# Aronszajn's intermediate Hamiltonians, which keep a few squares of a positive perturbation: one N–F σ bond and two lone pairs of fluoramine with the three bonds at N in one plane

Fluoramine (FH₂N, SMILES NF), with the three bonds at N in one plane. Its heavy atoms lie in the xy plane. Bond lengths in Å: N–F 1.40. We keep 6 electrons in 4 localized RHF/cc-pVDZ orbitals, and freeze the other 12. Filled in the mean field: 1 = σ(N–F), 2 = pz(F), 3 = p(F). Empty: 4 = σ*(N–F). The exchange integrals (pq|pq) listed below are rounded up, to keep the repulsion positive.

H = Σ h_pq E_pq + ½ Σ (pq|rs) (E_pq E_rs − δ_qr E_ps), where E_pq = a†_p↑ a_q↑ + a†_p↓ a_q↓. It is defined by these rounded integrals, in units of 5 millihartree, with h_pq = h_qp and (pq|rs) = (qp|rs) = (rs|pq). Any others are zero.
h11 = −892, h22 = −894, h33 = −899, h44 = −636, h14 = 181
(11|11) = 164, (11|22) = 138, (11|33) = 139, (11|44) = 144, (22|22) = 180, (22|33) = 164, (22|44) = 119, (33|33) = 184, (33|44) = 120, (44|44) = 144
(12|12) = 10, (13|13) = 10, (14|14) = 43, (23|23) = 10, (24|24) = 6, (34|34) = 6
(11|14) = −19, (22|14) = −43, (33|14) = −44, (44|14) = −1
(12|24) = −6, (13|34) = −6

Proved bounds are rounded outwards, and the gaps between them come from the printed numbers. Means, estimates and other approximate numbers below are rounded one at a time, so a list of them can miss its exact total in the last digit, and one that shows as zero may just be small.

Let E be the lowest energy of 6 electrons in a singlet. The plan is to write H = B + V, where B's spectrum is known and V is positive, and then to keep just enough of V. We use the whole space to decide what to keep. But the proof needs V's action on only a few states, so it also works when there are infinitely many, provided that B has only finitely many levels, and no continuum, below E. Write n1 = E_11, T12 = E_12 + E_21 and so on.

## A trial state

H is small enough to diagonalize numerically, so we use the ground state and its energy to choose a short trial state, allowing up to nine configurations and 30 determinants in all. For an upper bound, mix these configurations, where |2220⟩ means a†_1↑ a†_1↓ a†_2↑ a†_2↓ a†_3↑ a†_3↓ acting on the vacuum, and so on:
φ1 = |2220⟩
φ2 = |0222⟩
φ3 = |2202⟩
φ4 = |2022⟩
The determinant |2220⟩ has the energy −2·892 − 2·894 − 2·899 + 164 + 180 + 184 + 4·138 + 4·139 + 4·164 − 2·10 − 2·10 − 2·10 = −3138. By the Slater–Condon rules, the lower triangle of ⟨φi|H + 3138|φj⟩ is
φ1: 0
φ2: 43, 356
φ3: 6, 10, 268
φ4: 6, 10, 10, 270
Take ψ = 50 φ1 − 6 φ2 − φ3 − φ4. Then ⟨ψ|H + 3138|ψ⟩ = −13386 and ⟨ψ|ψ⟩ = 2538, so E ≤ −3138 − 13386/2538 ≤ −3143.27.

## Choosing the solvable part

Taking V to be the whole repulsion would leave a lowest energy of about −5557, which is far too low. So put only the repulsion of the density's fluctuation into V. That is ½ Σ (pq|rs) δE_pq δE_rs, with each δE measured from its mean in φ1, and an exact Cholesky factorization shows that it is a sum of squares. What it leaves of H is
−2820 − 123.5 n1 − 33 n2 − 30 n3 + 30.5 n4 − 15 T14
Squaring a_p ± a_q and its adjoint bounds each ±T_pq by n_p + n_q, by 4 − n_p − n_q, and so by 2. Use the first if φ1 has fewer than two electrons in p and q, the second if it has more, and otherwise 2. Putting those squares into V too leaves
B = −2850 − 123.5 n1 − 33 n2 − 30 n3 + 30.5 n4

From here on, measure energies from −3138, so that the upper bound from ψ is −5.27. With the occupations written in a row, the lowest of B's 10 singlet levels are
−85 for 2220, −24.5 for 2211, −21.5 for 2121, 36 for 2202, 39 for 2112, 42 for 2022
Each square that we keep will have rank one, so adding it to B can lift only one level past a given energy. So a tight bound needs a square for each level of B below E. If no level lies between E and the energy of ψ, that is three squares.

## Keeping one square

Since V = H − B is positive, the Cauchy–Schwarz inequality gives V ≥ V|ψ⟩⟨ψ|V/⟨ψ|V|ψ⟩. More generally, for several states u,
V ≥ Σ V|u_j⟩ (S⁻¹)_jk ⟨u_k|V, with S_jk = ⟨u_j|V|u_k⟩,
because the difference is (1 − R)† V (1 − R), for R = Σ |u_j⟩ (S⁻¹)_jk ⟨u_k|V. Call B plus the right-hand side H′. It acts on each u just as H does, so it is best to start with a good trial state.
For the normalized ψ, V has a mean of about 75.3, and Vψ has a length of about 83.4, with 90% of its weight on 2220 and 10% on 0222, leaving out any smaller parts.

The lowest levels of H′ are now about −24.50, −21.50 and −5.46. In its lowest state, the part of V that has been left out has a mean of about 120.50.

## The second square

Let w be the lowest state of H′, normalized, and V′ the part of V that is left out. Adding a state χ to the u raises the energy of w by ⟨χ|V′|w⟩²/⟨χ|V′|χ⟩, but the lowest level can't rise past the present second one. For each new square, we evaluate that formula for every configuration of up to six determinants that the u don't already span. The leading candidates are those in the top three, either by that formula or by their weight in w. Here are the leading candidates out of 10 configurations, with computed values.

|2220⟩: weight 0.000 in w, raises its energy by 0.00, new lowest level −24.50
|22↑↓⟩ − |22↓↑⟩: weight 1.000 in w, raises its energy by 120.50, new lowest level −21.50
|2202⟩: weight 0.000 in w, raises its energy by 0.00, new lowest level −24.50
|↑2↓2⟩ − |↓2↑2⟩: weight 0.000 in w, raises its energy by 15.24, new lowest level −21.50

Take χ1 = |22↑↓⟩ − |22↓↑⟩. For the normalized χ1, V has a mean of about 120.5, and Vχ1 has a length of about 130.1, with 86% of its weight on 2211 and 14% on 1212, leaving out any smaller parts.

The lowest levels of H′ are now about −21.50, −5.46 and 36.00. In its lowest state, the part of V that has been left out has a mean of about 119.50.

## The third square

|2220⟩: weight 0.000 in w, raises its energy by 0.00, new lowest level −21.50
|2202⟩: weight 0.000 in w, raises its energy by 0.00, new lowest level −21.50
|2↑2↓⟩ − |2↓2↑⟩: weight 1.000 in w, raises its energy by 119.50, new lowest level −5.46
|↑↓22⟩ − |↓↑22⟩: weight 0.000 in w, raises its energy by 14.72, new lowest level −14.37

Take χ2 = |2↑2↓⟩ − |2↓2↑⟩. For the normalized χ2, V has a mean of about 119.5, and Vχ2 has a length of about 128.8, with 86% of its weight on 2121 and 14% on 1122, leaving out any smaller parts.

The lowest levels of H′ are now about −5.46, 36.00 and 39.00. In its lowest state, the part of V that has been left out has a mean of about 0.52.
The lowest level is now within about 12% of the upper bound, which is our rule for stopping.

## Proving the bound

Completing squares in two different orders shows that the number of levels of H′ below L is the number of levels of B below L, less the number of negative eigenvalues of the Weinstein–Aronszajn matrix
W_jk = S_jk + ⟨u_j|V (B − L)⁻¹ V|u_k⟩.
Take L = −5.47, which has three levels of B below it. With the states as written, and not normalized, the lower triangle of W is about
ψ: −14.6
χ1: 0, −1249
χ2: 0, 0, −1509
Gaussian elimination in exact arithmetic, on the unrounded matrix, gives pivots of about −15, −1249 and −1509, of which three are negative. So H′ has no level below L, and E ≥ −3138 − 5.47 = −3143.47.

## Result

So −3143.47 ≤ E ≤ −3143.27 is proved for this Hamiltonian. The window is 0.20 wide (about 1.0 millihartree), against the 5.27 by which the upper bound lies below the mean-field determinant. Diagonalizing in floating point gives E ≈ −3143.33, which isn't part of the proof.

# The same method for one N–F σ bond and two lone pairs of fluoramine with the three bonds at N each 40° out of plane

Fluoramine (FH₂N, SMILES NF), with the three bonds at N each 40° out of plane. Its heavy atoms lie in the xy plane. Bond lengths in Å: N–F 1.40. We keep 6 electrons in 4 localized RHF/cc-pVDZ orbitals, and freeze the other 12. Filled in the mean field: 1 = σ(N–F), 2 = pz(F), 3 = p(F). Empty: 4 = σ*(N–F). The exchange integrals (pq|pq) listed below are rounded up, to keep the repulsion positive.

H = Σ h_pq E_pq + ½ Σ (pq|rs) (E_pq E_rs − δ_qr E_ps), where E_pq = a†_p↑ a_q↑ + a†_p↓ a_q↓. It is defined by these rounded integrals, in units of 5 millihartree, with h_pq = h_qp and (pq|rs) = (qp|rs) = (rs|pq). Any others are zero.
h11 = −903, h22 = −901, h33 = −902, h44 = −611, h13 = −1, h14 = 187, h34 = −2
(11|11) = 166, (11|22) = 141, (11|33) = 141, (11|44) = 139, (22|22) = 182, (22|33) = 164, (22|44) = 114, (33|33) = 182, (33|44) = 114, (44|44) = 140
(12|12) = 10, (13|13) = 10, (14|14) = 42, (23|23) = 10, (24|24) = 5, (34|34) = 5
(11|14) = −24, (22|14) = −44, (33|14) = −44, (44|14) = 1
(12|24) = −6, (13|34) = −6

Let E be the lowest energy of 6 electrons in a singlet.

## A trial state

H is small enough to diagonalize numerically, so we use the ground state and its energy to choose a short trial state, allowing up to nine configurations and 30 determinants in all. For an upper bound, mix these configurations, where |↑22↓⟩ means a†_1↑ a†_2↑ a†_2↓ a†_3↑ a†_3↓ a†_4↓ acting on the vacuum, and so on:
φ1 = |2220⟩
φ2 = |0222⟩
φ3 = |↑22↓⟩ − |↓22↑⟩
φ4 = |22↑↓⟩ − |22↓↑⟩
φ5 = |2022⟩
The determinant |2220⟩ has the energy −2·903 − 2·901 − 2·902 + 166 + 182 + 182 + 4·141 + 4·141 + 4·164 − 2·10 − 2·10 − 2·10 = −3158. By the Slater–Condon rules, the lower triangle of ⟨φi|H + 3158|φj⟩ is
φ1: 0
φ2: 42, 362
φ3: −2, 48, 418
φ4: −4, 0, 2, 194
φ5: 5, 10, 12, 0, 276
Take ψ = 50 φ1 − 6 φ2 + φ3 + φ4 − φ5. Then ⟨ψ|H + 3158|ψ⟩ = −12856 and ⟨ψ|ψ⟩ = 2541, so E ≤ −3158 − 12856/2541 ≤ −3163.05.

## Choosing the solvable part

Taking V to be the whole repulsion would leave a lowest energy of about −5595, which is far too low. So put only the repulsion of the density's fluctuation into V. That is ½ Σ (pq|rs) δE_pq δE_rs, with each δE measured from its mean in φ1, and an exact Cholesky factorization shows that it is a sum of squares. What it leaves of H is
−2844 − 121 n1 − 30.5 n2 − 31.5 n3 + 27 n4 − T13 − 19.5 T14 − 2 T34
Squaring a_p ± a_q and its adjoint bounds each ±T_pq by n_p + n_q, by 4 − n_p − n_q, and so by 2. Use the first if φ1 has fewer than two electrons in p and q, the second if it has more, and otherwise 2. Putting those squares into V too leaves
B = −2891 − 120 n1 − 30.5 n2 − 30.5 n3 + 27 n4

From here on, measure energies from −3158, so that the upper bound from ψ is −5.05. With the occupations written in a row, the lowest of B's 10 singlet levels are
−95 for 2220, −37.5 for 2211, −37.5 for 2121, 20 for 2202, 20 for 2112, 20 for 2022
Each square that we keep will have rank one, so adding it to B can lift only one level past a given energy. So a tight bound needs a square for each level of B below E. If no level lies between E and the energy of ψ, that is three squares.

## Keeping one square

For the normalized ψ, V has a mean of about 85.6, and Vψ has a length of about 92.0, with 94% of its weight on 2220 and 6.3% on 0222, leaving out any smaller parts.

The lowest levels of H′ are now about −37.52, −37.50 and −5.72. In its lowest state, the part of V that has been left out has a mean of about 134.61.

## The second square

Here are the leading candidates out of 10 configurations, with computed values.

|2220⟩: weight 0.001 in w, raises its energy by 6.34, new lowest level −37.50
|22↑↓⟩ − |22↓↑⟩: weight 0.999 in w, raises its energy by 134.60, new lowest level −37.50
|↑2↓2⟩ − |↓2↑2⟩: weight 0.000 in w, raises its energy by 13.35, new lowest level −37.50
|0222⟩: weight 0.000 in w, raises its energy by 0.00, new lowest level −37.52

Take χ1 = |22↑↓⟩ − |22↓↑⟩. For the normalized χ1, V has a mean of about 134.5, and Vχ1 has a length of about 143.6, with 88% of its weight on 2211 and 12% on 1212, leaving out any smaller parts.

The lowest levels of H′ are now about −37.50, −5.72 and 20.00. In its lowest state, the part of V that has been left out has a mean of about 133.50.

## The third square

|2220⟩: weight 0.000 in w, raises its energy by 0.00, new lowest level −37.50
|2202⟩: weight 0.000 in w, raises its energy by 0.00, new lowest level −37.50
|2↑2↓⟩ − |2↓2↑⟩: weight 1.000 in w, raises its energy by 133.50, new lowest level −5.72
|2↑↓2⟩ − |2↓↑2⟩: weight 0.000 in w, raises its energy by 0.02, new lowest level −37.50
|↑↓22⟩ − |↓↑22⟩: weight 0.000 in w, raises its energy by 13.40, new lowest level −31.72

Take χ2 = |2↑2↓⟩ − |2↓2↑⟩. For the normalized χ2, V has a mean of about 133.5, and Vχ2 has a length of about 142.6, with 88% of its weight on 2121 and 12% on 1122, leaving out any smaller parts.

The lowest levels of H′ are now about −5.72, 19.97 and 20.00. In its lowest state, the part of V that has been left out has a mean of about 6.07.

## The fourth square

|2220⟩: weight 0.964 in w, raises its energy by 0.05, new lowest level −5.70
|2202⟩: weight 0.020 in w, raises its energy by 5.10, new lowest level −5.25
|2022⟩: weight 0.002 in w, raises its energy by 0.78, new lowest level −5.65
|0222⟩: weight 0.012 in w, raises its energy by 0.00, new lowest level −5.72

Take χ3 = |2202⟩. For the normalized χ3, V has a mean of about 258.0, and Vχ3 has a length of about 258.6, with 99.5% of its weight on 2202, leaving out any smaller parts.

The lowest levels of H′ are now about −5.25, 19.97 and 20.07. In its lowest state, the part of V that has been left out has a mean of about 1.19.
The lowest level is now within about 12% of the upper bound, which is our rule for stopping.

## Proving the bound

Take L = −5.25, which has three levels of B below it. With the states as written, and not normalized, the lower triangle of W is about
ψ: 1223.5
χ1: −19.779, −808.81
χ2: 0, 0, −794.37
χ3: 1890.7, −26.885, 0, 2899.4
Gaussian elimination in exact arithmetic, on the unrounded matrix, gives pivots of about 1223, −809, −794 and −22, of which three are negative. So H′ has no level below L, and E ≥ −3158 − 5.25 = −3163.25.

## Result

So −3163.25 ≤ E ≤ −3163.05 is proved for this Hamiltonian. The window is 0.20 wide (about 1.0 millihartree), against the 5.05 by which the upper bound lies below the mean-field determinant. Diagonalizing in floating point gives E ≈ −3163.13, which isn't part of the proof.

# The same method for one C=C bond and one unpaired electron of the radical [CH]=C1NN1

The radical C₂H₃N₂ (SMILES [CH]=C1NN1, with its heavy atoms numbered from the left). Bond lengths in Å: C1–C2 1.26. We keep 5 electrons in 5 localized ROHF/6-31G orbitals of the doublet, and freeze the other 24. Filled in the mean field: 1 = σ(C1–C2), 2 = π(C1–C2). Half filled: 3 = sp(C1). Empty: 4 = π*(C1–C2), 5 = σ*(C1–C2). The exchange integrals (pq|pq) listed below are rounded up, to keep the repulsion positive.

H = Σ h_pq E_pq + ½ Σ (pq|rs) (E_pq E_rs − δ_qr E_ps), where E_pq = a†_p↑ a_q↑ + a†_p↓ a_q↓. It is defined by these rounded integrals, in units of 5 millihartree, with h_pq = h_qp and (pq|rs) = (qp|rs) = (rs|pq). Any others are zero.
h11 = −644, h22 = −461, h33 = −427, h44 = −393, h55 = −345, h13 = 3, h14 = 1, h15 = −12, h24 = −11, h25 = −1, h34 = 2, h35 = −10, h45 = 1
(11|11) = 152, (11|22) = 107, (11|33) = 96, (11|44) = 105, (11|55) = 141, (22|22) = 95, (22|33) = 82, (22|44) = 95, (22|55) = 105, (33|33) = 108, (33|44) = 84, (33|55) = 98, (44|44) = 100, (44|55) = 108, (55|55) = 142
(12|12) = 16, (13|13) = 9, (14|14) = 6, (15|15) = 28, (23|23) = 4, (24|24) = 28, (25|25) = 7, (34|34) = 4, (35|35) = 7, (45|45) = 9
(11|13) = −5, (11|15) = −1, (11|24) = −2, (11|25) = 1, (11|34) = −1, (11|35) = 5, (22|13) = −2, (22|24) = −1, (22|35) = 2, (33|13) = 6, (33|15) = 16, (33|24) = 18, (33|34) = −1, (33|35) = 1, (44|13) = −2, (44|15) = −2, (44|24) = −3, (44|35) = 2, (55|13) = −4, (55|24) = −1, (55|34) = −1, (55|35) = 3
(12|14) = −1, (12|23) = 1, (12|24) = 1, (12|34) = 3, (12|45) = 11, (13|15) = 3, (13|24) = 3, (13|35) = 5, (14|23) = 2, (14|25) = 6, (14|34) = 1, (14|45) = −1, (15|24) = 21, (15|35) = −3, (23|25) = 1, (23|34) = 3, (24|35) = −3, (34|45) = 2

Let E be the lowest energy of 5 electrons in a doublet.

## A trial state

H is small enough to diagonalize numerically, so we use the ground state and its energy to choose a short trial state, allowing up to nine configurations and 30 determinants in all. For an upper bound, mix these configurations, where |2↑↑↓0⟩ means a†_1↑ a†_1↓ a†_2↑ a†_3↑ a†_4↓ acting on the vacuum, and so on:
φ1 = |22↑00⟩
φ2 = |20↑20⟩
φ3 = |↑↑↑↓↓⟩ − 2|↑↓↑↑↓⟩ + |↑↓↑↓↑⟩ + |↓↑↑↑↓⟩ − 2|↓↑↑↓↑⟩ + |↓↓↑↑↑⟩
φ4 = |02↑02⟩
φ5 = |2↑↑↓0⟩ − |2↑↓↑0⟩
φ6 = |↑2↑0↓⟩ − 2|↑2↓0↑⟩ + |↓2↑0↑⟩
φ7 = |00↑22⟩
φ8 = |20↑02⟩
φ9 = |↑↓2↑0⟩ − |↓↑2↑0⟩
The determinant |22↑00⟩ has the energy −2·644 − 2·461 − 427 + 152 + 95 + 4·107 + 2·96 + 2·82 − 2·16 − 9 − 4 = −1651. By the Slater–Condon rules, the lower triangle of ⟨φi|H + 1651|φj⟩ is
φ1: 0
φ2: 28, 157
φ3: 126, 60, 5010
φ4: 28, 0, 60, 604
φ5: −6, 5, 12, 0, 136
φ6: −15, 0, 9, 15, −33, 1704
φ7: 0, 28, 126, 28, 0, 0, 757
φ8: 7, 9, −66, 16, 0, 0, 6, 420
φ9: 5, −3, 3, 0, −4, 9, 0, 0, 440
Take ψ = 500 φ1 − 81 φ2 − 11 φ3 − 22 φ4 + 24 φ5 + 5 φ6 + 6 φ7 − 7 φ8 − 6 φ9. Then ⟨ψ|H + 1651|ψ⟩ = −2405477 and ⟨ψ|ψ⟩ = 259956, so E ≤ −1651 − 2405477/259956 ≤ −1660.25.

## Choosing the solvable part

Taking V to be the whole repulsion would leave a lowest energy of about −2643, which is far too low. So put only the repulsion of the density's fluctuation into V. That is ½ Σ (pq|rs) δE_pq δE_rs, with each δE measured from its mean in φ1, and an exact Cholesky factorization shows that it is a sum of squares. What it leaves of H is
−1332 − 135.5 n1 − 50 n2 − 29 n3 + 17.5 n4 + 148.5 n5 − 5 T13 + 0.5 T14 + 0.5 T15 + 2 T24 + T25 − 0.5 T34 + T45
Squaring a_p ± a_q and its adjoint bounds each ±T_pq by n_p + n_q, by 4 − n_p − n_q, and so by 2. Use the first if φ1 has fewer than two electrons in p and q, the second if it has more, and otherwise 2. Putting those squares into V too leaves
B = −1360 − 130.5 n1 − 50 n2 − 24.5 n3 + 16 n4 + 147.5 n5

From here on, measure energies from −1651, so that the upper bound from ψ is −9.25. With the occupations written in a row, the lowest of B's 75 doublet levels are
−94.5 for 22100, −69 for 21200, −54 for 22010, −28.5 for 21110 (two states), −3 for 20210, 11.5 for 12200, 12 for 21020
Each square that we keep will have rank one, so adding it to B can lift only one level past a given energy. So a tight bound needs a square for each level of B below E. If no level lies between E and the energy of ψ, that is five squares.

## Keeping one square

For the normalized ψ, V has a mean of about 78.3, and Vψ has a length of about 89.8, with 87% of its weight on 22100, 5.2% on 11111 and 5.1% on 02102, leaving out any smaller parts.

The lowest levels of H′ are now about −69.00, −54.00 and −28.68. In its lowest state, the part of V that has been left out has a mean of about 101.00.

## The second square

Here are the leading candidates out of 73 configurations, with computed values.

|22↑00⟩: weight 0.000 in w, raises its energy by 0.00, new lowest level −69.00
|220↑0⟩: weight 0.000 in w, raises its energy by 0.08, new lowest level −68.99
|2↑200⟩: weight 1.000 in w, raises its energy by 101.00, new lowest level −54.02
2|↑02↑↓⟩ − |↑02↓↑⟩ − |↓02↑↑⟩: weight 0.000 in w, raises its energy by 4.40, new lowest level −66.05
|0↑202⟩: weight 0.000 in w, raises its energy by 5.23, new lowest level −64.99

Take χ1 = |2↑200⟩. For the normalized χ1, V has a mean of about 101.0, and Vχ1 has a length of about 112.3, with 81% of its weight on 21200, 6.2% on 01202, 5.6% on 10211 and 3.1% on 11201, leaving out any smaller parts.

The lowest levels of H′ are now about −54.02, −28.69 and −28.51. In its lowest state, the part of V that has been left out has a mean of about 110.74.

## The third square

|220↑0⟩: weight 0.999 in w, raises its energy by 110.74, new lowest level −28.69
|2↑020⟩: weight 0.000 in w, raises its energy by 2.64, new lowest level −53.13
|202↑0⟩: weight 0.000 in w, raises its energy by 0.17, new lowest level −53.96
2|↑02↑↓⟩ − |↑02↓↑⟩ − |↓02↑↑⟩: weight 0.000 in w, raises its energy by 0.00, new lowest level −54.01
|020↑2⟩: weight 0.000 in w, raises its energy by 5.02, new lowest level −50.20

Take χ2 = |220↑0⟩. For the normalized χ2, V has a mean of about 111.0, and Vχ2 has a length of about 122.2, with 83% of its weight on 22010, 5.3% on 02012, 4.7% on 11021 and 2.8% on 12011, leaving out any smaller parts.

The lowest levels of H′ are now about −28.69, −28.51 and −9.50. In its lowest state, the part of V that has been left out has a mean of about 130.12.

## The fourth square

|22↑00⟩: weight 0.012 in w, raises its energy by 5.54, new lowest level −28.56
|2↑↓↑0⟩ − |2↓↑↑0⟩: weight 0.099 in w, raises its energy by 25.72, new lowest level −28.64
2|2↑↑↓0⟩ − |2↑↓↑0⟩ − |2↓↑↑0⟩: weight 0.888 in w, raises its energy by 121.06, new lowest level −28.51
2|↑0↑2↓⟩ − |↑0↓2↑⟩ − |↓0↑2↑⟩: weight 0.000 in w, raises its energy by 6.37, new lowest level −28.51

Take χ3 = 2|2↑↑↓0⟩ − |2↑↓↑0⟩ − |2↓↑↑0⟩. For the normalized χ3, V has a mean of about 120.5, and Vχ3 has a length of about 132.8, with 85% of its weight on 21110, 5.6% on 10121, 4.4% on 01112 and 4.3% on 12101, leaving out any smaller parts.

The lowest levels of H′ are now about −28.51, −9.57 and −9.18. In its lowest state, the part of V that has been left out has a mean of about 90.00.

## The fifth square

|22↑00⟩: weight 0.000 in w, raises its energy by 1.07, new lowest level −28.09
|2↑↓↑0⟩ − |2↓↑↑0⟩: weight 0.970 in w, raises its energy by 90.00, new lowest level −9.65
|202↑0⟩: weight 0.000 in w, raises its energy by 0.00, new lowest level −28.51
2|↑2↑0↓⟩ − |↑2↓0↑⟩ − |↓2↑0↑⟩: weight 0.000 in w, raises its energy by 1.66, new lowest level −27.49
|0↑↓↑2⟩ − |0↓↑↑2⟩: weight 0.000 in w, raises its energy by 5.33, new lowest level −24.37

Take χ4 = |2↑↓↑0⟩ − |2↓↑↑0⟩. For the normalized χ4, V has a mean of about 96.5, and Vχ4 has a length of about 106.4, with 86% of its weight on 21110, 6.9% on 01112, 3.1% on 10121 and 2.9% on 12101, leaving out any smaller parts.

The lowest levels of H′ are now about −9.65, −9.20 and 7.69. In its lowest state, the part of V that has been left out has a mean of about 3.80.
The lowest level is now within about 12% of the upper bound, which is our rule for stopping.

## Proving the bound

Take L = −9.66, which has five levels of B below it. With the states as written, and not normalized, the lower triangle of W is about
ψ: −49180
χ1: −147, −9.67
χ2: −20.8, 23.7, −140
χ3: −8421, 19.4, −0.135, −3984
χ4: −5738, −3.93, 0.0779, −745, −830
Gaussian elimination in exact arithmetic, on the unrounded matrix, gives pivots of about −49180, −9.2, −79, −2152 and −67, of which five are negative. So H′ has no level below L, and E ≥ −1651 − 9.66 = −1660.66.

## Result

So −1660.66 ≤ E ≤ −1660.25 is proved for this Hamiltonian. The window is 0.41 wide (about 2.0 millihartree), against the 9.25 by which the upper bound lies below the mean-field determinant. Diagonalizing in floating point gives E ≈ −1660.48, which isn't part of the proof.